Raising a lower bound a few operators at a time: 4 electrons in 3 orbitals of the molecule CN1C=NC1 with its C3–N4 bond stretched to 1.50 Å

The molecule C₃H₆N₂ (SMILES CN1C=NC1, with its heavy atoms numbered from the left), with its C3–N4 bond stretched from 1.30 to 1.50 Å. Bond lengths in Å: N2–C3 1.34. We keep 4 electrons in 3 atom-centred combinations of RHF/6-31G* orbitals, and freeze the other 34. They are 1 = p(N2), 2 = p(C3), 3 = p(N4).

Let a_p and b_p remove an up and a down electron from orbital p, and E_pq = a_p†a_q + b_p†b_q. Then H = Σ h_pq E_pq + ½ Σ (pq|rs) (E_pq E_rs − δ_qr E_ps) is defined by these rounded integrals, with h_pq = h_qp and (pq|rs) = (qp|rs) = (rs|pq). Any others are set to zero. That can drop small repulsion integrals, apart from their mean field, which we add to h. With that and the rounding, this H is only a model of the active space. Energies are in millihartree.
h11 = −1577, h22 = −1331, h33 = −1345, h12 = −148, h13 = −11, h23 = −105
(11|11) = 696, (11|22) = 338, (11|33) = 241, (22|22) = 600, (22|33) = 317, (33|33) = 669
(12|12) = 5, (23|23) = 5
(11|12) = −5, (11|13) = 8, (11|23) = −4, (22|12) = −4, (22|13) = 3, (22|23) = −11, (33|12) = −2, (33|13) = 10, (33|23) = −9

E₀ is the lowest energy of this finite-basis H for N↑ = 2 up and N↓ = 2 down electrons. Write u_p = a_p†a_p and d_p = b_p†b_p for the occupations. ⟨H⟩ is linear in the moments, the expectation values of normal-ordered products, which make up the reduced density matrices (RDMs). As H is real, we can take the state to be real, so that a product and its adjoint have the same moment. We also average every state over exchanging up and down, so that ⟨d1⟩ = ⟨u1⟩ and so on. Minimizing ⟨H⟩ over all values of the moments that meet a chosen set of necessary conditions is a semidefinite program, and gives a lower bound (the variational 2-RDM method, or bootstrap).

The N-representability conditions that we impose are:
- Sum rules: ⟨(N↑ − 2)X⟩ = ⟨(N↓ − 2)X⟩ = 0, where X is 1, a_p†a_q or b_p†b_q.
- Products of occupations have the moments of some probability distribution over determinants. Any other moment has the box bounds ±0.5.
- The square O†O has ⟨O†O⟩ ≥ 0 for every real combination O of the operators in a chosen basis, so that their moment matrix ⟨A†B⟩ is positive semidefinite. It has a block for each way of changing N↑ and N↓, up to exchanging them: a†a (with b†b and 1), a†b, aa, ba, a†a†, a†b†, a and a†. Complete blocks give the P (pair), Q (hole pair) and G (particle–hole) conditions. With only two holes, Q alone would already be exact.

This H is small enough to diagonalize, so we do that first. To make a trial state, we take the main kets of the exact lowest state, and optimize and round their amplitudes. This trial state, which we don't normalize, gives an upper bound. In its kets, pq creates the singlet pair a_p†b_q† + a_q†b_p†, and pp creates a_p†b_p†.
ψ = 100|11 33⟩ + 93|11 23⟩ + 57|12 33⟩ − 47|13 22⟩ + 31|11 22⟩ + 16|22 33⟩
Its energy is U ≈ −3917.966, and its correlation energy, counted from the determinant of its most occupied natural orbitals, is 27. The orbitals hold 1.71, 0.89 and 1.40 electrons. By the gap we mean U minus the lower bound, and by a gain or loss a rise or fall of the lower bound. We also solve with complete blocks beforehand, and use that bound and E₀ to judge our progress and decide when to stop.

We start with an empty basis. The bound is then −4282.

At each step we look for single operators or small groups that would rule out the current minimizer, and shortlist them, mainly by cheap estimates that use ψ. We try each candidate by solving again, and keep the one that raises the bound most per operator. Those that we show or work through are picked afterwards: the winner, and a sample that favours large gains and violations. Choices are made before rounding, and ties or very near ties are broken arbitrarily. Gains, losses and computed bounds follow from the rounded gaps, so a very small gain or loss shows as zero. Moments, matrix entries, weights and other diagnostics are each rounded from unrounded values, so they can disagree in the last digits, or show as zero when small. Numbers are computed in floating point unless they are called proved. Proved bounds are rounded outwards, and the windows between them come from the printed numbers, as do percentages. By the minimizer we mean the optimal moments, taken near their analytic centre if they aren't unique.

The dual solution is a certificate: it writes ⟨H⟩ as the bound plus nonnegative terms, such as weighted squares. A term's slack is its value in ψ, so the slacks add up to the gap and show where the bound, or ψ, falls short. In a tight certificate, an operator's square can therefore have a large weight only if the operator nearly annihilates ψ. A certificate's split into squares isn't unique, so squares that we quote in different places can come from different splits. In tables, O combines the new operators, and perhaps some already in the basis, so that its square has a negative average at the minimizer.

Step 1. The gap is 364. We try 22 candidates, and show 9.
The off-diagonal moments that lower the minimizer's energy most, relative to ψ, are ⟨a1†a2⟩ = 0.5 (0.28 in ψ; coefficient −592 in ⟨H⟩, counting every term with this moment), ⟨a2†a3⟩ = 0.5 (0.38 in ψ; coefficient −420 in ⟨H⟩), ⟨d2a2†a3⟩ = 0.5 (0.14 in ψ; coefficient −44 in ⟨H⟩) and ⟨d3a1†a3⟩ = −0.5 (−0.15 in ψ; coefficient 40 in ⟨H⟩).
add | O | ⟨O†O⟩ | in ψ | gain
a1†a3, a2†a3 | a1†a3 + 0.6 a2†a3 | −0.42 | 0.011 | 179
b1†b3, b2†b3 | b1†b3 + 0.6 b2†b3 | −0.42 | 0.011 | 179
a1†b2, a2†b2, a3†b2 | a1†b2 + a3†b2 + 0.7 a2†b2 | −2.2 | 0.02 | 20
a2†b2, a3†b2 | a3†b2 + 0.6 a2†b2 | −0.42 | 0.020 | 14
a3a1, a3a2 | a3a2 − 0.6 a3a1 | −0.42 | 0.011 | 179
b2a2, b3a2, b3a3 | b2a2 + b3a3 − 0.7 b3a2 | −2.2 | 0.28 | 69
b2a2, b2a3, b3a3 | b2a2 + b3a3 − 0.7 b2a3 | −2.2 | 0.28 | 69
a2†b1†, a2†b3† | a2†b1† − 0.7 a2†b3† | −0.80 | 0.002 | 12
a1†, a2† | a1† + 0.6 a2† | −0.42 | 0.011 | 179
We keep a1†a3 and a2†a3. The operator a2†a3 + 2 a1†a3 puts an electron into the bonding combination of p(C3) and p(N2), φ2 + 2φ1 (where φ_p is orbital p), which already holds 1.00 up electrons. So its square averages to only 0.021 in ψ, against 0.56 for a2†a3 alone. The new certificate has a2†a3 in the square of a1†a3 + 0.84 a2†a3, with weight 368.

Step 2. The gap is 184.9. We try 22 candidates, and show 12.
(a) The minimizer has ⟨d2a2†a3⟩ = 0.5 (0.14 in ψ; coefficient −44 in ⟨H⟩), ⟨u2d2⟩ = 0 (0.14 in ψ) and ⟨u2d3⟩ = 0.5. For O = b2a2 − 0.6 b2a3,
⟨O†O⟩ = ⟨u2d2⟩ + 0.36⟨u2d3⟩ − 1.2⟨d2a2†a3⟩ = 0.00 + 0.18 − 0.60 = −0.42, against 0.10 in ψ.
Adding b2a2 and b2a3 would constrain ⟨d2a2†a3⟩, whose box-bound term has slack 10. They gain 13.4.
(b) The minimizer has ⟨u1a2†a3⟩ = 0.5 (0.38 in ψ; coefficient −16 in ⟨H⟩), ⟨u1u2⟩ = 0.15 (0.30 in ψ) and ⟨u1u3⟩ = 0.5. For O = a2a1 − 0.7 a3a1,
⟨O†O⟩ = ⟨u1u2⟩ + 0.49⟨u1u3⟩ − 1.4⟨u1a2†a3⟩ = 0.15 + 0.25 − 0.70 = −0.30, against 0.044 in ψ.
Adding a2a1 and a3a1 would constrain ⟨u1a2†a3⟩, whose box-bound term has slack 29. They gain 52.2.
(c) The minimizer has ⟨d2a1†a3⟩ = 0.5 (−0.06 in ψ; coefficient 12 in ⟨H⟩), ⟨u2⟩ = 0.5, ⟨u3⟩ = 0.85, ⟨u2u3⟩ = 0.35 and ⟨u3a1†a2⟩ = 0.42. For O = a1†a3 + 0.9 a2†a3 − 0.9 d2,
⟨O†O⟩ = [⟨u3⟩ − ⟨u1u3⟩] + 0.81[⟨u3⟩ − ⟨u2u3⟩] + 0.81⟨u2⟩ − 1.8⟨u3a1†a2⟩ − 1.8⟨d2a1†a3⟩ − 1.62⟨d2a2†a3⟩ = 0.35 + 0.41 + 0.41 − 0.76 − 0.90 − 0.81 = −1.30, against 0.33 in ψ.
Adding d2 would constrain ⟨d2a2†a3⟩ and ⟨d2a1†a3⟩, whose box-bound terms have slack 10 + 2 = 12. It gains 10.2.
Gains from other candidates: u2 → 1.3; d2 and b2†b3 → 20.2; b2†b3 → 0.0; b3†b2 → 2.2; a1†b2, a2†b2 and a3†b2 → 19.5; a2†b1 and a2†b3 → 7.3; b2a2 and b3a2 → 13.4; a1†b2† and a1†b3† → 9.9; a2† and a3† → 52.2.
We keep a2a1 and a3a1. To see why a2a1 and a3a1 go together, note that a2a1|11 23⟩ = a3a1|11 33⟩. These kets have amplitudes 93 and 100 in ψ, so they cancel in a2a1 − 0.93 a3a1. Its square averages to 0.079 in ψ, against 0.30 for a2a1 alone. The new certificate has a3a1 in the square of a2a1 − 0.87 a3a1, with weight 269.

Step 3. The gap is 132.7. We try 22 candidates, and show 9.
Slack in each block or other part of the certificate, leaving out any that rounds to zero: box bounds 60, determinants 52, a†a 4, aa 17.
(a) The minimizer has ⟨d3a1†a2⟩ = −0.5 (0.17 in ψ; coefficient −8 in ⟨H⟩), ⟨u1⟩ = 0.88, ⟨u2⟩ = 0.5, ⟨u3⟩ = 0.62, ⟨u1d3⟩ = 0.5, ⟨u2d3⟩ = 0.5 and ⟨a1†a2⟩ = 0.25. For O = a1†b3† + 0.8 a2†b3†,
⟨O†O⟩ = [1 − ⟨u1⟩ − ⟨u3⟩ + ⟨u1d3⟩] + 0.64[1 − ⟨u2⟩ − ⟨u3⟩ + ⟨u2d3⟩] + 1.6[⟨d3a1†a2⟩ − ⟨a1†a2⟩] = 0.00 + 0.24 − 1.20 = −0.96, against 0.02 in ψ.
Adding a1†b3† and a2†b3† would constrain ⟨d3a1†a2⟩, whose box-bound term has slack 5. They gain 5.9.
(b) The minimizer has ⟨d1a1†a3⟩ = −0.5 (−0.17 in ψ; coefficient 32 in ⟨H⟩), ⟨d1a2†a3⟩ = −0.13 (0.31 in ψ; coefficient −16 in ⟨H⟩), ⟨u1u3⟩ = 0.5, ⟨u2u3⟩ = 0.12 and ⟨u3a1†a2⟩ = 0.25. For O = a1†a3 + 0.5 d1 + 0.4 a2†a3,
⟨O†O⟩ = [⟨u3⟩ − ⟨u1u3⟩] + 0.25⟨u1⟩ + 0.16[⟨u3⟩ − ⟨u2u3⟩] + ⟨d1a1†a3⟩ − 0.8⟨u3a1†a2⟩ + 0.4⟨d1a2†a3⟩ = 0.12 + 0.22 + 0.08 − 0.50 − 0.20 − 0.05 = −0.33, against 0.18 in ψ.
Adding d1 would constrain ⟨d1a1†a3⟩, whose box-bound term has slack 5. It gains 8.9.
Gains from other candidates: d2 → 6.9; d3 → 6.0; a2†b2 and a3†b2 → 13.4; a3a2 → 1.1; b2a2 and b3a2 → 12.8; b2a2 and b2a3 → 12.8; a2†b1† and a3†b1† → 11.2.
We keep d1, which counts the down electrons in p(N2). The new certificate has d1 in the square of a1†a3 + 0.49 a2†a3 + 0.012 d1, with weight 645, and its cross terms with d1 supply 16 of the coefficient 32 of ⟨d1a1†a3⟩ in ⟨H⟩.

Step 4. The gap is 123.8. We try 23 candidates, and show 7.
(a) The minimizer has ⟨d3a1†a3⟩ = −0.5 (−0.15 in ψ; coefficient 40 in ⟨H⟩), ⟨u3⟩ = 0.62 and ⟨u1u3⟩ = 0.5. For O = a1†a3 + 0.6 d3,
⟨O†O⟩ = [⟨u3⟩ − ⟨u1u3⟩] + 0.36⟨u3⟩ + 1.2⟨d3a1†a3⟩ = 0.12 + 0.22 − 0.60 = −0.26, against 0.21 in ψ.
Adding d3 would constrain ⟨d3a1†a3⟩ and ⟨d3a2†a3⟩, whose box-bound terms have slack 8 + 2 = 10. It gains 8.4.
(b) The minimizer has ⟨d2a1†a3⟩ = 0.5 (−0.06 in ψ; coefficient 12 in ⟨H⟩), ⟨d2a2†a3⟩ = 0.5 (0.14 in ψ; coefficient −44 in ⟨H⟩), ⟨d2a1†a2⟩ = 0.49 (0.13 in ψ; coefficient −16 in ⟨H⟩), ⟨u2⟩ = 0.5, ⟨u1d2⟩ = 0.5, ⟨u2d2⟩ = 0 and ⟨u2d3⟩ = 0.5. For O = a1†b2 + a3†b2 + 0.7 a2†b2,
⟨O†O⟩ = [⟨u2⟩ − ⟨u1d2⟩] + [⟨u2⟩ − ⟨u2d3⟩] + 0.49[⟨u2⟩ − ⟨u2d2⟩] − 2⟨d2a1†a3⟩ − 1.4⟨d2a1†a2⟩ − 1.4⟨d2a2†a3⟩ = 0.00 + 0.00 + 0.25 − 1.00 − 0.69 − 0.70 = −2.14, against 0.02 in ψ.
Adding a1†b2, a2†b2 and a3†b2 would constrain ⟨d2a2†a3⟩ and ⟨d2a1†a3⟩, whose box-bound terms have slack 7 + 2 = 9. They gain 15.4.
Gains from other candidates: a2†a1, a3†a1 and d3 → 16.9; d2 → 4.9; a1†b3 and a3†b3 → 6.9; a2†b2 and a3†b2 → 9.8; b2a2, b3a2 and b3a3 → 16.7.
We keep d3, which counts the down electrons in p(N4). The new certificate has d3 in the square of a1†a3 + 0.77 d3 − 0.44 d1 − 0.14 a2†a3, with weight 16, and its cross terms with d3 supply 24 of the coefficient 40 of ⟨d3a1†a3⟩ in ⟨H⟩.

Step 5. The gap is 115.4. We try 25 candidates, and show 10.
Off the diagonal, the energy is lowered most by ⟨a2†a3⟩ = 0.43 (0.38 in ψ; coefficient −420 in ⟨H⟩), ⟨d2a2†a3⟩ = 0.5 (0.14 in ψ; coefficient −44 in ⟨H⟩) and ⟨a1†a3⟩ = 0.14 (−0.19 in ψ; coefficient −44 in ⟨H⟩).
The minimizer has ⟨a2†b2†b3a3⟩ = −0.5 (0.08 in ψ; coefficient 10 in ⟨H⟩), ⟨d2a2†a3⟩ = 0.5 (0.14 in ψ; coefficient −44 in ⟨H⟩), ⟨u2d2⟩ = 0, ⟨u2d3⟩ = 0.5, ⟨u3d3⟩ = 0.25 and ⟨d3a2†a3⟩ = 0.39. For O = b2a2 + 0.8 b3a3 − 0.7 b2a3,
⟨O†O⟩ = ⟨u2d2⟩ + 0.64⟨u3d3⟩ + 0.49⟨u2d3⟩ + 1.6⟨a2†b2†b3a3⟩ − 1.4⟨d2a2†a3⟩ − 1.12⟨d3a2†a3⟩ = 0.00 + 0.16 + 0.25 − 0.80 − 0.70 − 0.44 = −1.53, against 0.18 in ψ.
Adding b2a2, b2a3 and b3a3 gains 15.7.
Other candidates:
add | O | ⟨O†O⟩ | in ψ | gain
1 | a1†a3 + 0.9 a2†a3 + 0.8 d1 − 1 | −0.87 | 0.15 | 7.1
a1†a2 | a1†a2 + 0.7 d3 − 0.6 d1 | −1.0 | 0.26 | 5.8
u2 | a1†a3 + 0.8 a2†a3 − 0.7 u2 | −0.39 | 0.12 | 7.2
d2 | a1†a3 − 0.9 d2 + 0.7 a2†a3 | −1.1 | 0.31 | 7.1
b2†b3 | a1†a3 + a2†a3 + 0.8 b2†b3 | −0.35 | 0.67 | 1.6
a1†b2, a1†b3 | a1†b2 − 0.9 a1†b3 | −0.73 | 0.012 | 8.9
a1†b1†, a1†b2†, a2†b2† | a1†b1† + a2†b2† − 0.6 a1†b2† | −1.6 | 0.57 | 10.0
a1†b2†, a1†b3† | a1†b3† + 0.9 a1†b2† | −0.73 | <0.001 | 8.9
a2†b1†, a3†b1† | a3†b1† + 0.9 a2†b1† | −0.73 | <0.001 | 8.9
We keep u2, which counts the up electrons in p(C3). Note that u2|11 23⟩ = a2†a3|11 33⟩. These kets have amplitudes 93 and 100 in ψ, so they cancel in u2 − 0.93 a2†a3. Its square averages to 0.22 in ψ, against 0.44 for u2 alone. The new certificate has u2 in the square of u2 − 0.86 a2†a3 − 0.45 d1 − 0.15 a1†a3 + …, with weight 26.

Step 6. The gap is 108.2. We try 22 candidates, and show 11.
Terms with most slack, taking at most one from each block: 107⟨u1u3d1d3⟩ has 27; the square of a2a1 − 0.87 a3a1 with weight 277 has 18.
(a) The minimizer has ⟨d3a2†a3⟩ = 0.45 (0.30 in ψ; coefficient −36 in ⟨H⟩), ⟨u2d3⟩ = 0.5 (0.36 in ψ), ⟨u2⟩ = 0.5, ⟨u3⟩ = 0.63 and ⟨u2u3⟩ = 0.13. For O = d3 − 0.9 a3†a2 − 0.8 u2,
⟨O†O⟩ = ⟨u3⟩ + 0.81[⟨u2⟩ − ⟨u2u3⟩] + 0.64⟨u2⟩ − 1.8⟨d3a2†a3⟩ − 1.6⟨u2d3⟩ = 0.63 + 0.30 + 0.32 − 0.81 − 0.80 = −0.36, against 0.10 in ψ.
Adding a3†a2 gains 28.0.
(b) The minimizer has ⟨a2†b2†b3a3⟩ = −0.5 (0.08 in ψ; coefficient 10 in ⟨H⟩). For O = a3†b2 − 0.9 a2†b3,
⟨O†O⟩ = [⟨u2⟩ − ⟨u2d3⟩] + 0.81[⟨u3⟩ − ⟨u2d3⟩] + 1.8⟨a2†b2†b3a3⟩ = 0.00 + 0.11 − 0.90 = −0.79, against 0.49 in ψ.
Adding a2†b3 and a3†b2 gains 4.9.
Gains from other candidates: the constant → 2.4; a1†a2 → 5.5; a1†a2, a2†a1 and b1†b2 → 28.2; a2†a1 and b1†b2 → 14.9; b1†b2 → 2.0; b3†b1 → 0.0; b3†b2 → 7.8; a1†b3† and a2†b3† → 5.9; a2†b2† and a3†b3† → 5.0.
We keep a3†a2, which moves an electron from p(C3) to p(N4).

Step 7. The gap is 80.2. We try 23 candidates, and show 14.
(a) The minimizer has ⟨d1a2†a3⟩ = 0.07 (0.31 in ψ; coefficient −16 in ⟨H⟩) and ⟨u2a1†a3⟩ = −0.24 (−0.19 in ψ; coefficient 12 in ⟨H⟩). For A = u2, B = a2†a3, C = a3†a1 and D = d1,
⟨A†A⟩ = ⟨u2⟩ = 0.47
⟨A†B⟩ = ⟨a2†a3⟩ = 0.399, ⟨B†B⟩ = ⟨u3⟩ − ⟨u2u3⟩ = 0.53
⟨A†C⟩ = ⟨u2a1†a3⟩ = −0.236, ⟨B†C⟩ = 0, ⟨C†C⟩ = ⟨u1⟩ − ⟨u1u3⟩ = 0.30
⟨A†D⟩ = ⟨u1d2⟩ = 0.42, ⟨B†D⟩ = ⟨d1a2†a3⟩ = 0.07, ⟨C†D⟩ = ⟨d1a1†a3⟩ = −0.06, ⟨D†D⟩ = ⟨u1⟩ = 0.83
So O = A − 0.6B + 0.6C − 0.4D has ⟨O†O⟩ = −0.13, against 0.13 in ψ.
Adding a3†a1 gains 16.9.
(b) The minimizer has ⟨d1a1†a2⟩ = 0.5 (0.26 in ψ; coefficient −20 in ⟨H⟩), ⟨u1⟩ = 0.83, ⟨u2⟩ = 0.47 and ⟨u1u2⟩ = 0.30. For O = a1†a2 − 0.5 d1,
⟨O†O⟩ = [⟨u2⟩ − ⟨u1u2⟩] + 0.25⟨u1⟩ − ⟨d1a1†a2⟩ = 0.170 + 0.208 − 0.500 = −0.122, against 0.10 in ψ.
Adding a1†a2 gains 7.2.
(c) The minimizer has ⟨d2a2†a3⟩ = 0.43 (0.14 in ψ; coefficient −44 in ⟨H⟩), ⟨u2d2⟩ = 0.10 and ⟨u2d3⟩ = 0.42. For O = a3†b2 + 0.7 a2†b2,
⟨O†O⟩ = [⟨u2⟩ − ⟨u2d3⟩] + 0.49[⟨u2⟩ − ⟨u2d2⟩] − 1.4⟨d2a2†a3⟩ = 0.05 + 0.18 − 0.60 = −0.37, against 0.031 in ψ.
Adding a2†b2 and a3†b2 gains 16.2.
Gains from other candidates: the constant → 5.6; a2†a1 → 8.8; d2 and b2†b3 → 31.6; b2†b3 → 16.7; b3†b1 → 0.0; b3†b2 → 15.0; a1†b2 and a1†b3 → 5.4; a3a2 → 0.4; a1†b3† and a2†b3† → 4.7; a2†b1† and a3†b1† → 5.4; a2†b2† and a3†b3† → 5.0.
We keep a3†a1, which moves an electron from p(N2) to p(N4).

Step 8. The gap is 63.3. We try 22 candidates.
Terms with most slack: the square of u2 − 0.8 a2†a3 − 0.45 a1†a3 + 0.41 a3†a2 + … with weight 346 has 16; 376⟨u1u2d1d2⟩ has 9; 10(0.5 + ⟨a2†b3†b2a3⟩) has 7.
Off the diagonal, the energy is lowered most by ⟨a2†a3⟩ = 0.43 (0.38 in ψ; coefficient −420 in ⟨H⟩), ⟨a2†b3†b2a3⟩ = −0.5 (0.22 in ψ; coefficient 10 in ⟨H⟩), ⟨d2a1†a2⟩ = 0.5 (0.13 in ψ; coefficient −16 in ⟨H⟩) and ⟨a1†b2†b1a2⟩ = −0.5 (0.08 in ψ; coefficient 10 in ⟨H⟩).
As a check, we then solve for each operator not yet in block a†a, with these gains: the constant → 6.1; u1 → 2.3; a1†a2 → 6.7; a2†a1 → 6.6; u3 → 8.4; b1†b2 → 2.0; b1†b3 → 0.0; b2†b1 → 0.8; d2 → 6.1; b2†b3 → 9.8; b3†b1 → 0.0; b3†b2 → 13.9.
The same check in block aa gives only gains that round to zero.
The best of these is also the best of our candidates. We keep b3†b2, which moves an electron from p(C3) to p(N4).

Step 9. The gap is 49.4. We try 22 candidates, and show 10.
Slack by part: box bounds 17.1, determinants 12.6, a†a 19.7.
add | O | ⟨O†O⟩ | in ψ | gain
a1†a2 | a1†a2 + 0.7 d3 − 0.6 d1 | −0.91 | 0.26 | 6.7
a1†a2, a2†a1, b1†b2 | b1†b2 + 0.9 a1†a2 + 0.6 a2†a1 − 0.6 d1 | −2.0 | 0.17 | 19.3
a2†a1 | a2†a1 + 0.9 d3 − 0.8 d1 | −0.81 | 0.76 | 6.5
u3 | a3†a2 − u3 + 0.6 d1 − 0.6 d3 − 0.5 a3†a1 | −0.28 | 0.084 | 5.7
b1†b3 | a1†a3 + 0.8 a2†a3 + 0.8 b1†b3 | −0.16 | 0.10 | 2.5
b3†b1 | a3†a2 − b3†b2 + 0.7 b3†b1 + 0.5 u2 | −0.13 | 0.083 | 0.9
a3†b1, a3†b2 | a3†b2 − 0.9 a3†b1 | −1.0 | 0.08 | 4.5
b1a1, b2a1, b2a2 | b2a2 − 0.9 b2a1 + 0.7 b1a1 | −1.3 | 0.30 | 7.0
a1†b2†, a2†b1† | a1†b2† + a2†b1† | −0.95 | 0.33 | 4.7
a1†b3†, a2†b3† | a1†b3† + 0.9 a2†b3† | −1.0 | 0.03 | 4.5
We keep a1†a2, which moves an electron from p(C3) to p(N2). The operator a1†a2 − 0.7 a3†a2 puts an electron into the combination of orbitals φ1 − 0.7φ3, which already holds 0.98 up electrons. So its square averages to only 0.025 in ψ, against 0.14 for a1†a2 alone. The new certificate has a1†a2 in the square of a2†a3 + 0.84 a1†a3 − 0.57 u2 − 0.47 a1†a2 + 0.37 a3†a2 + 0.07 d1 + …, with weight 64, and its cross terms with a1†a2 supply −4.0 of the coefficient −20 of ⟨d1a1†a2⟩ in ⟨H⟩.

Step 10. The gap is 42.7. We try 22 candidates, and show 9.
Off the diagonal, the energy is lowered most by ⟨a2†a3⟩ = 0.42 (0.38 in ψ; coefficient −420 in ⟨H⟩), ⟨a1†b2†b1a2⟩ = −0.5 (0.08 in ψ; coefficient 10 in ⟨H⟩), ⟨a1†b1†b2a2⟩ = −0.5 (0.04 in ψ; coefficient 10 in ⟨H⟩) and ⟨d2a2†a3⟩ = 0.22 (0.14 in ψ; coefficient −44 in ⟨H⟩).
add | O | ⟨O†O⟩ | in ψ | gain
u3 | a3†a2 − u3 − 0.6 d3 − 0.5 a3†a1 + 0.5 d1 | −0.25 | 0.10 | 4.5
b1†b2 | a1†a2 + b1†b2 | −0.71 | 0.45 | 6.0
b1†b3 | a1†a3 + 0.8 a2†a3 + 0.8 b1†b3 | −0.15 | 0.10 | 1.8
b2†b1 | a1†a2 + 0.7 b2†b1 | −0.31 | 0.47 | 6.0
b2†b3 | a1†a3 + 0.7 b2†b3 + 0.7 d3 − 0.4 a3†a2 − 0.4 d1 | −0.18 | 0.075 | 1.8
b3†b1 | a1†a2 − a3†a2 − 0.8 b3†b1 + 0.8 b3†b2 − 0.5 d3 | −0.22 | 0.052 | 0.9
a1†b1, a2†b2 | a1†b1 − 0.9 a2†b2 | −0.53 | 0.53 | 2.9
a1†b2†, a2†b1† | a1†b2† + a2†b1† | −0.94 | 0.33 | 4.6
a1†b2†, a2†b1†, a2†b3† | a1†b2† + a2†b1† − 0.4 a2†b3† | −1.1 | 0.15 | 6.2
We keep b1†b2, which moves an electron from p(C3) to p(N2). The operator b1†b2 − 0.7 b3†b2 puts an electron into the combination of orbitals φ1 − 0.7φ3, which already holds 0.98 down electrons. So its square averages to only 0.025 in ψ, against 0.14 for b1†b2 alone. The new certificate has b1†b2 in the square of b1†b2 − 0.55 d3 − 0.54 b3†b2 + 0.51 a1†a2 + …, with weight 10, and its cross terms with b1†b2 supply all of the coefficient 10 of ⟨a1†b2†b1a2⟩ in ⟨H⟩.

If a square averages to −v at the minimizer, forcing it up to zero should raise the bound by about kv²/2, where k is its stiffness. A new operator often gains more than that, since it allows other squares too. One extra solve gives the stiffness of every square: 1/k = gᵀ(∇²Φ)⁻¹g, where g is the gradient of that average with respect to the independent moments, and Φ = −μ Σ log det is the interior-point solver's barrier, summed over the blocks and scalar inequalities, at the central path's point with μ = gap/200. These estimates can be a poor guide, so we leave them out at steps where box bounds account for much of the gap, and out of a step's table, or its set of worked examples, if that has an estimate far above the gap.

Step 11. The gap is 36.7. We try 22 candidates, and show 9.
Slack by part: box bounds 5.4, determinants 12.7, a†a 18.6.
(a) The minimizer has ⟨a1†b1†b2a2⟩ = −0.5 (0.04 in ψ; coefficient 10 in ⟨H⟩), ⟨u1⟩ = 0.86, ⟨u2⟩ = 0.51, ⟨u1d1⟩ = 0.71, ⟨u1d2⟩ = 0.40, ⟨a1†a2⟩ = 0.27 and ⟨d1a1†a2⟩ = 0.18. For O = a1†b2 − 0.8 a2†b1 − 0.5 a1†b1,
⟨O†O⟩ = [⟨u2⟩ − ⟨u1d2⟩] + 0.64[⟨u1⟩ − ⟨u1d2⟩] + 0.25[⟨u1⟩ − ⟨u1d1⟩] + 1.6⟨a1†b1†b2a2⟩ − [⟨a1†a2⟩ − ⟨d1a1†a2⟩] − 0.8⟨d1a1†a2⟩ = 0.11 + 0.29 + 0.04 − 0.80 − 0.09 − 0.14 = −0.59, against 0.24 in ψ.
Adding a1†b1, a1†b2 and a2†b1 would give the enlarged matrix the lowest eigenvalue −0.31, whose eigenvector's square has stiffness 640, which suggests a gain of 31. They gain 4.8.
(b) The minimizer has ⟨u1u2⟩ = 0.37, ⟨u1u3⟩ = 0.49, ⟨u1a2†a3⟩ = 0.42 and ⟨a1†b1†b3a2⟩ = −0.13. For O = b1†b2 + 0.9 a2†a1 + 0.7 a3†a1,
⟨O†O⟩ = [⟨u2⟩ − ⟨u1u2⟩] + 0.81[⟨u1⟩ − ⟨u1u2⟩] + 0.49[⟨u1⟩ − ⟨u1u3⟩] + 1.8⟨a1†b1†b2a2⟩ + 1.4⟨a1†b1†b3a2⟩ − 1.26⟨u1a2†a3⟩ = 0.14 + 0.40 + 0.18 − 0.90 − 0.18 − 0.53 = −0.89, against 0.29 in ψ.
Adding a2†a1 would give eigenvalue −0.47 and stiffness 360, so we expect 40, except that a gain can't exceed the gap. It gains 6.6.
(c) For O = a1†a2 + 0.7 b2†b1,
⟨O†O⟩ = [⟨u2⟩ − ⟨u1u2⟩] + 0.49[⟨u1⟩ − ⟨u1u2⟩] + 1.4⟨a1†b1†b2a2⟩ = 0.14 + 0.24 − 0.70 = −0.32, against 0.47 in ψ.
Adding b2†b1 would give eigenvalue −0.35 and stiffness 670, so we expect 41, except that a gain can't exceed the gap. It gains 6.6.
Gains from other candidates: b1†b3 → 2.1; b3†b1 → 1.0; a1†b3 and a3†b3 → 2.2; b1a1, b1a2 and b2a2 → 2.3; a1†b1† and a2†b2† → 5.0; a1†b1†, a2†b2† and a3†b2† → 6.3.
We keep a2†a1, which moves an electron from p(N2) to p(C3).

Step 12. The gap is 30.1. We try 22 candidates, and show 10.
Terms with most slack: the square of u2 − 0.73 a2†a3 − 0.48 a2†a1 + 0.39 a1†a2 + … with weight 329 has 11; 378⟨u1u2d1d2⟩ has 9; 505⟨u2u3d2d3⟩ has 3.3.
(a) The minimizer has ⟨u2⟩ = 0.51 (0.44 in ψ), ⟨a1†b2†b1a2⟩ = 0.112 (0.082 in ψ; coefficient 10 in ⟨H⟩), ⟨u1⟩ = 0.86 and ⟨u1d2⟩ = 0.39. For O = a1†b2† − a2†b1†,
⟨O†O⟩ = 2[1 − ⟨u1⟩ − ⟨u2⟩ + ⟨u1d2⟩] − 2⟨a1†b2†b1a2⟩ = 0.040 − 0.224 = −0.184, against 0 in ψ.
Adding a1†b2† and a2†b1† would give eigenvalue −0.088 and stiffness 1600, so we expect 6.2. They gain 4.6.
(b) The minimizer has ⟨u3⟩ = 0.629 (0.70 in ψ), ⟨u1d3⟩ = 0.606, ⟨u3d3⟩ = 0.26 and ⟨d3a1†a3⟩ = −0.18. For O = a1†b3 − 0.4 a3†b3,
⟨O†O⟩ = [⟨u3⟩ − ⟨u1d3⟩] + 0.16[⟨u3⟩ − ⟨u3d3⟩] + 0.8⟨d3a1†a3⟩ = 0.023 + 0.059 − 0.144 = −0.062, against 0.010 in ψ.
Adding a1†b3 and a3†b3 would give eigenvalue −0.051 and stiffness 5500, so we expect 7.2. They gain 4.8.
(c) The minimizer has ⟨a2†a3⟩ = 0.42 (0.38 in ψ; coefficient −420 in ⟨H⟩), ⟨u2⟩ = 0.512, ⟨u2u3⟩ = 0.142, ⟨u2d3⟩ = 0.39 and ⟨d3a2†a3⟩ = 0.331. For O = a3†a2 + 0.6 u2 − 0.6 d3 − 0.5 u3,
⟨O†O⟩ = [⟨u2⟩ − ⟨u2u3⟩] + 0.36⟨u2⟩ + 0.61⟨u3⟩ − 1.2⟨d3a2†a3⟩ − ⟨a2†a3⟩ − 0.72⟨u2d3⟩ − 0.6⟨u2u3⟩ + 0.6⟨u3d3⟩ = 0.938 (diagonal) − 1.027 (cross terms) = −0.089, against 0.051 in ψ.
Adding u3 would give eigenvalue −0.11 and stiffness 930, so we expect 5.6. It gains 10.7.
Gains from other candidates: the constant → 7.6; b2†b1 → 1.4; b2†b3 → 6.9; b3†b1 → 1.8; a1†b3 and a2†b3 → 11.4; b1a3, b2a3 and b3a3 → 5.7; a2†b3† and a3†b3† → 9.9.
We keep u3, which counts the up electrons in p(N4). The new certificate has u3 in the square of a1†a2 + 0.92 u2 − 0.58 u3 + 0.3 a3†a2 + …, with weight 192, and its cross terms with u3 supply −67 of the coefficient −420 of ⟨a2†a3⟩ in ⟨H⟩.

Step 13. The gap is 19.40. We try 22 candidates, and show 14.
Slack by part: determinants 9.2, a†a 10.2.
Terms with most slack: the square of u2 + 0.45 a1†a2 − 0.43 a2†a1 − 0.4 a2†a3 + … with weight 440 has 7.2; 225⟨u1u2d1d2⟩ has 5.5.
(a) The minimizer has ⟨d3a2†a3⟩ = 0.258 (0.30 in ψ; coefficient −36 in ⟨H⟩), ⟨u3d3⟩ = 0.412 (0.425 in ψ), ⟨u3⟩ = 0.706 (0.700 in ψ), ⟨u2⟩ = 0.46, ⟨u2d3⟩ = 0.38 and ⟨a2†a3⟩ = 0.370. For O = a3†b3† + 0.4 a2†b3†,
⟨O†O⟩ = [1 − 2⟨u3⟩ + ⟨u3d3⟩] + 0.16[1 − ⟨u2⟩ − ⟨u3⟩ + ⟨u2d3⟩] + 0.8[⟨d3a2†a3⟩ − ⟨a2†a3⟩] = 0.000 + 0.034 − 0.090 = −0.056, against 0.0010 in ψ.
Adding a2†b3† and a3†b3† would give eigenvalue −0.048 and stiffness 7000, so we expect 8.1. They gain 9.21.
(b) The minimizer has ⟨d2a2†a3⟩ = 0.195 (0.14 in ψ; coefficient −44 in ⟨H⟩), ⟨d2a1†a2⟩ = 0.166 (0.134 in ψ; coefficient −16 in ⟨H⟩), ⟨d2a1†a3⟩ = −0.09 (−0.06 in ψ; coefficient 12 in ⟨H⟩), ⟨u1d2⟩ = 0.38 and ⟨u2d2⟩ = 0.160. For O = b2a2 − 0.6 b2a3 − 0.5 b2a1,
⟨O†O⟩ = ⟨u2d2⟩ + 0.36⟨u2d3⟩ + 0.25⟨u1d2⟩ − 1.2⟨d2a2†a3⟩ − ⟨d2a1†a2⟩ + 0.6⟨d2a1†a3⟩ = 0.160 + 0.137 + 0.095 − 0.234 − 0.166 − 0.054 = −0.062, against 0.033 in ψ.
Adding b2a1, b2a2 and b2a3 would give eigenvalue −0.039 and stiffness 2100, so we expect 1.6. They gain 1.39.
(c) The minimizer has ⟨a2†b3†b2a3⟩ = 0.11 (0.22 in ψ; coefficient 10 in ⟨H⟩). For O = a3†b3† + 0.3 a2†b3† + 0.3 a3†b2†,
⟨O†O⟩ = [1 − 2⟨u3⟩ + ⟨u3d3⟩] + 0.18[1 − ⟨u2⟩ − ⟨u3⟩ + ⟨u2d3⟩] + 1.2[⟨d3a2†a3⟩ − ⟨a2†a3⟩] + 0.18⟨a2†b3†b2a3⟩ = 0.000 + 0.039 − 0.134 + 0.020 = −0.075, against 0.016 in ψ.
Adding a2†b3†, a3†b2† and a3†b3† would give eigenvalue −0.064 and stiffness 2600, so we expect 5.3. They gain 9.53.
Gains from other candidates: u1 → 3.86; b1†b3 → 1.16; b1†b3 and b2†b3 → 2.48; b2†b1 → 2.03; d2 → 3.86; d2 and b2†b3 → 5.51; b2†b3 → 2.35; a1†b3 and a2†b3 → 1.39; a1†b1†, a2†b3† and a3†b3† → 10.10; a1†b3† and a3†b3† → 7.78; a3†b1† and a3†b3† → 7.78.
We keep a2†b3† and a3†b3†. Note that a3†b3†|11 22⟩ = −a2†b3†|11 23⟩. These kets have amplitudes 31 and 93 in ψ, so they cancel in a3†b3† + 0.33 a2†b3†. Its square averages to less than 0.00001 in ψ, against 0.024 for a3†b3† alone. The new certificate has a2†b3† in the square of a3†b3† + 0.3 a2†b3†, with weight 292, and its cross terms with a2†b3† supply −177 of the coefficient −420 of ⟨a2†a3⟩ in ⟨H⟩.

Step 14. The gap is 10.19. We try 22 candidates, and show 8.
Slack by part: determinants 3.1, a†a 7.0, a†b† 0.1.
Terms with most slack: the square of u3 + 0.98 u2 − 0.83 a1†a2 − 0.75 a2†a1 + … with weight 62 has 4.2; 484⟨u2u3d2d3⟩ has 3.1.
add | lowest eigenvector of the enlarged matrix | eigenvalue −v | eigenvector's square in ψ | k | kv²/2 | gain
1 | 0.5 u2 + 0.4 u3 − 0.4 b1†b2 − 0.5 + … | −0.0063 | 0.0068 | 120000 | 2.4 | 3.91
b1†b3 | 0.6 a1†a3 + 0.6 b1†b3 + 0.3 a2†a3 + 0.3 u3 + … | −0.042 | 0.011 | 1.0 | <0.01 | 0.84
d2 | 0.6 b1†b2 − 0.5 u3 − 0.4 u2 + 0.3 d2 + … | −0.0087 | 0.0062 | 58000 | 2.2 | 3.91
b3†b1 | 0.4 b3†b1 + 0.4 u3 + 0.4 u2 + 0.4 a3†a1 + … | −0.047 | 0.027 | 2.9 | <0.01 | 3.22
a1†b2, a1†b3, a3†b2 | 0.8 a1†b2 − 0.5 a3†b2 − 0.4 a1†b3 | −0.042 | 0.0032 | 3200 | 2.8 | 3.21
a1†b2, a2†b2 | 0.9 a1†b2 + 0.4 a2†b2 | −0.016 | 0.0028 | 89000 | 11 | 2.41
b2a1, b2a2, b2a3 | 0.8 b2a2 − 0.4 b2a3 − 0.4 b2a1 | −0.019 | 0.017 | 11000 | 2.0 | 0.93
a3†b2† | a3†b3† + 0.2 a2†b3† + 0.2 a3†b2† | −0.0014 | 0.00001 | 430000 | 0.42 | 0.32
We keep the constant.

Step 15. The gap is 6.28. We try 22 candidates, and show 7.
Slack by part: determinants 2.3, a†a 4.0.
Terms with most slack: the square of u2 + 0.66 u3 − 0.4 a2†a1 − 0.71 + … with weight 732 has 2.9; 344⟨u2u3d2d3⟩ has 2.2.
add | eigenvector | −v | in ψ | k | kv²/2 | gain
b1†b3 | 0.6 b1†b3 + 0.6 a1†a3 + 0.4 a2†a3 − 0.2 a3†a2 + … | −0.043 | 0.0082 | 0.54 | <0.01 | 0.47
b2†b1 | 0.5 u2 − 0.4 d1 + 0.4 u3 − 0.4 b2†b1 + … | −0.017 | 0.017 | 7100 | 1.0 | 1.42
b2†b3 | 0.4 a3†a2 − 0.4 u3 + 0.4 b2†b3 − 0.3 a3†a1 + … | −0.022 | 0.0031 | 7100 | 1.7 | 0.93
a1†b2, a3†b2, a3†b3 | 0.8 a1†b2 − 0.5 a3†b2 − 0.2 a3†b3 | −0.019 | 0.0059 | 3700 | 0.67 | 0.78
b2a1, b2a2, b2a3 | 0.8 b2a2 − 0.4 b2a3 − 0.4 b2a1 | −0.0078 | 0.017 | 4600 | 0.14 | 0.14
a1†b1† | 0.8 a1†b1† + 0.5 a3†b3† + 0.3 a2†b3† | −0.024 | 0.0002 | 0.39 | <0.01 | 2.09
a1†b3†, a3†b1† | 0.6 a3†b1† + 0.6 a1†b3† + 0.5 a2†b3† − 0.2 a3†b3† | −0.043 | 0.0008 | 0.48 | <0.01 | 0.18
We keep a1†b1†, which puts a pair into p(N2). Note that a1†b1†|22 33⟩ = −a2†b3†|11 23⟩. These kets have amplitudes 16 and 93 in ψ, so they cancel in a1†b1† + 0.17 a2†b3†. Its square averages to 0.000001 in ψ, against 0.0065 for a1†b1† alone. The new certificate has a1†b1† in the square of a1†b1† + 0.08 a2†b3†, with weight 477.

Steps 16 and 17, showing only what we keep:
step | gap | add | O | ⟨O†O⟩ | in ψ | gain
16 | 4.19 | a1†b3† | a1†b1† − 0.6 a1†b3† | −0.036 | 0.0038 | 3.18
17 | 1.009 | b3†b1 | b3†b2 − 0.9 d3 − 0.6 a3†a1 − 0.6 b3†b1 − 0.4 a2†a1 + 0.4 a2†a3 | −0.023 | 0.061 | 0.819

With 20 operators added, the bound is −3918.156 and the gap is 0.190. We stop here, because little is left to gain in this way.

To judge what completing one block would gain, we can add up kv²/2 over the negative eigenvectors that it would have at the last minimizer:
block | lowest eigenvalue | Σ kv²/2 | gain
a†a | −0.014 | 0.11 | 0.146
a†b | −0.014 | 0.38 | 0.188
aa | 0.0048 | 0 | 0.000
ba | −0.014 | 0.19 | 0.152
a†a† | 0 | 0 | 0.000
a†b† | −0.019 | 0.30 | 0.188
Completing every block, which gives all of P, Q and G, would leave a gap of 0.002. Adding the T1 and T2 conditions as well, ⟨O†O + OO†⟩ ≥ 0 for every cubic O, would leave 0.002.

For a proof in whole numbers, we take the conditions that we chose, and leave out operators or split blocks wherever that loses little. We then search for whole numbers near their sum-of-squares certificate for 20⟨H⟩, by lattice reduction and simulated annealing. Each Gram matrix Z below is given by its lower triangle. It is positive semidefinite, since in Gaussian elimination every pivot is positive, and so Σ Z_AB ⟨A†B⟩ ≥ 0.

u2: 6103
a1†a3: −1385 5457
a3†a2: 3800 −1855 2621
a2†a3: −2044 3078 −1790 2058
1: −1807 −2303 −554 −774 2027
d1: −276 2880 −726 1410 −1460 1905
b1†b2: −279 −333 −90 162 388 −993 1858
a1†a2: 2967 −902 1838 −1067 −775 −352 100 1545
d3: −2688 806 −1734 970 649 344 −143 −1337 1246
a2†a1: −2412 393 −1485 728 791 33 100 −1151 1059 964
a3†a1: −2036 987 −1400 905 290 526 −281 −1026 970 801 810
b3†b1: −730 −1601 −97 −611 1172 −1069 471 −258 213 333 0 753
b3†b2: 404 611 100 100 −527 719 −891 90 −48 −162 97 −435 511
u3: −663 519 −516 503 −13 0 556 −261 257 244 170 44 −255 310
Pivots: 6103, 5143, 63, 42, 23, 3.9, 12, 10, 0.70, 0.46, 0.08, 0.17, 0.08, 0.002

a1†b1†: 11837
a3†b3†: 1601 7160
a1†b3†: −3936 −2270 1862
a2†b3†: 539 1503 −477 350
Pivots: 11837, 6943, 118, 0.37

Sum rules: (N↑ − 2)(2646 a1†a2 + 10432 a1†a3 − 1960 a2†a3 + 238 b1†b2 + 1700 b1†b3 − 1688 b2†b3)
Subtract the averages of all these from 20⟨H⟩. For example, these coefficients of 20⟨H⟩ split as follows:
⟨a1†a2⟩: −11840 = −9672 (a†a) + 954 (a†b†) − 3122 (sum rules)
⟨a1†a3⟩: −880 = 540 (a†a) + 12412 (a†b†) − 13832 (sum rules)
⟨a2†a3⟩: −8400 = −10730 (a†a) − 3006 (a†b†) + 5336 (sum rules)
⟨d3a1†a3⟩: 800 = 3640 (a†a) − 4540 (a†b†) + 1700 (sum rules)
⟨d2a2†a3⟩: −880 = 808 (a†a) − 1688 (sum rules)
⟨d3a2†a3⟩: −720 = −2038 (a†a) + 3006 (a†b†) − 1688 (sum rules)
The part of the remainder that has only occupations is −23236 − 39056⟨u1⟩ − 61914⟨u2⟩ − 47611⟨u3⟩ + 17687⟨u1u2⟩ + 15972⟨u1u3⟩ + 2083⟨u1d1⟩ + 14072⟨u1d2⟩ + 7778⟨u1d3⟩ + 18996⟨u2u3⟩ + 12000⟨u2d2⟩ + 17706⟨u2d3⟩ + 5706⟨u3d3⟩.
Its values on determinants, each averaged with its image under the exchange of up and down, are −78364 on u1u2d1d2, −78364 on u1u2d1d3, −78364 on u1u2d2d3, −78364 on u1u3d1d3, −78364 on u1u3d2d3 and −78353 on u2u3d2d3.
Every other moment cancels.
So E₀ ≥ −78364/20. The computed bound was −3918.156, so this shorter proof gives up 0.044.

With the trial state, we have proved −3918.200 ≤ E₀ ≤ −3917.965, a window of 0.235, or 0.87% of ψ's correlation energy. Our earlier diagonalization gave E₀ ≈ −3917.968, so the lower bound is off by 0.232 and the upper by 0.003.